The mixture A₄B₂ in a one-dimensional trap, with contact forces

Four bosons A of mass 3 and two bosons B of mass 1 move in ℝ, each with p²/2m + ½mx² (ħ = ω = 1). A pair at distance r has V = δ(r) for AA, V = −δ(r) for AB and V = −δ(r) for BB. E is the ground-state energy.

Bounds, including those on the pairs' levels, are rounded outwards (lower ones down, upper ones up). The gap and percentages come from the printed numbers.

The total mass is 12 + 2 = 14. Post's identity makes H − 1/2 a sum of pair terms ½wp² + ½kr² + V, with k = mm′/14 and w = (m + m′)²/(14mm′). For gδ(r) the lowest level is η√(wk), where 2Γ(¾ − η/2)/Γ(¼ − η/2) = −γ and γ = g/(w³k)^¼.
pair | number | k | w | √(wk) | γ | η | level ≥
AA | 6 | 9/14 | 2/7 | 0.4286 | 2.8577 | 1.1770 | 0.5044
AB | 8 | 3/14 | 8/21 | 0.2857 | −3.0311 | −4.5671 | −1.3049
BB | 1 | 1/14 | 2/7 | 0.14286 | −4.9497475 | −12.23983 | −1.7486
So E ≥ 0.5 + 6 × 0.5044 − 8 × 1.3049 − 1.7486 = −8.6614.

The internal kinetic energy of A₄ and B₂ can be reshared, since any normalized mix of pᵢ − P/N, pⱼ − P′/N′ and two species' relative momentum is conjugate to r, with P and P′ their total momenta. A share s from N bosons of total mass M gives like pairs w = 4s/M, and n unlike pairs √w = Σ√(s(N − 1)²/Mn) + √((M + M′)²/14MM′n). A gives 0.23 (was 6/7) to AA and 0.77 (was 1/7) to AB; B gives 0.71 (was 6/7) to AB and 0.29 (was 1/7) to BB (20 ms to optimize).
pair | w, rounded down | √(wk) | γ | η | level ≥
AA | 0.23 × 1/3 ≥ 0.076666 | 0.2220 | 7.665 | 1.3614 | 0.3022
AB | [√(0.77 × 3/32) + √(0.71 × 1/16) + √(7/96)]² ≥ 0.56154 | 0.3469 | −2.26577 | −2.5207 | −0.8745
BB | 0.29 × 2 ≥ 0.58000 | 0.20354 | −2.910456 | −4.20651 | −0.8562
Now E ≥ 0.5 + 6 × 0.3022 − 8 × 0.8745 − 0.8562 = −5.5390.

From above take exp(−½Σar²), with a = 0.22 for AA, 0.76 for AB and 0.59 for BB. A pair has ⟨r²⟩ = (1/2)R and ⟨δ⟩ = 1/√(πR), where R is its resistance in a network of conductances a. Modes within A have stiffness 4 × 0.22 + 2 × 0.76 = 2.4 and within B have stiffness 4 × 0.76 + 2 × 0.59 = 4.22. Energies are rounded up.
pair | R | (1/4)a(1/m + 1/m′) | (1/4)kR | ⟨V⟩ | all such pairs
AA | 2/2.4 ≈ 0.8333 | 0.0367 | 0.1340 | 0.6181 | 4.7328
AB | (3/4)/2.4 + (1/2)/4.22 + 1/6.080 ≈ 0.59546 | 0.2534 | 0.0319 | −0.7311 | −3.5664
BB | 2/4.22 ≈ 0.4739 | 0.2950 | 0.0085 | −0.8195 | −0.5160
With the centre of mass, E ≤ 1.1504.

So −5.5390 ≤ E ≤ 1.1504. The gap 6.6894 is 64% of the trial state's Σ|⟨V⟩| = 10.4, and resharing closed 32% of Post's. Gaussians of the unrounded widths overshoot the reshared levels by totals of 2.8374 for AA, 3.2885 for AB and 0.3511 for BB, leaving 0.2124 for the trial state's extra kinetic energy and rounding. Attraction wins, as E is below the free 3. Without the trap this state has internal energy −0.417 or less, so some of the atoms bind by themselves.

Changing only AB gives:
V for AB | A's share to AB | Post | reshared | upper
δ(r) | 0.17 | 4.500 | 5.621 | 8.881
−0.5δ(r) | 0.46 | −0.640 | 0.506 | 3.750
−2δ(r) | 0.961 | −40.207 | −25.254 | −6.841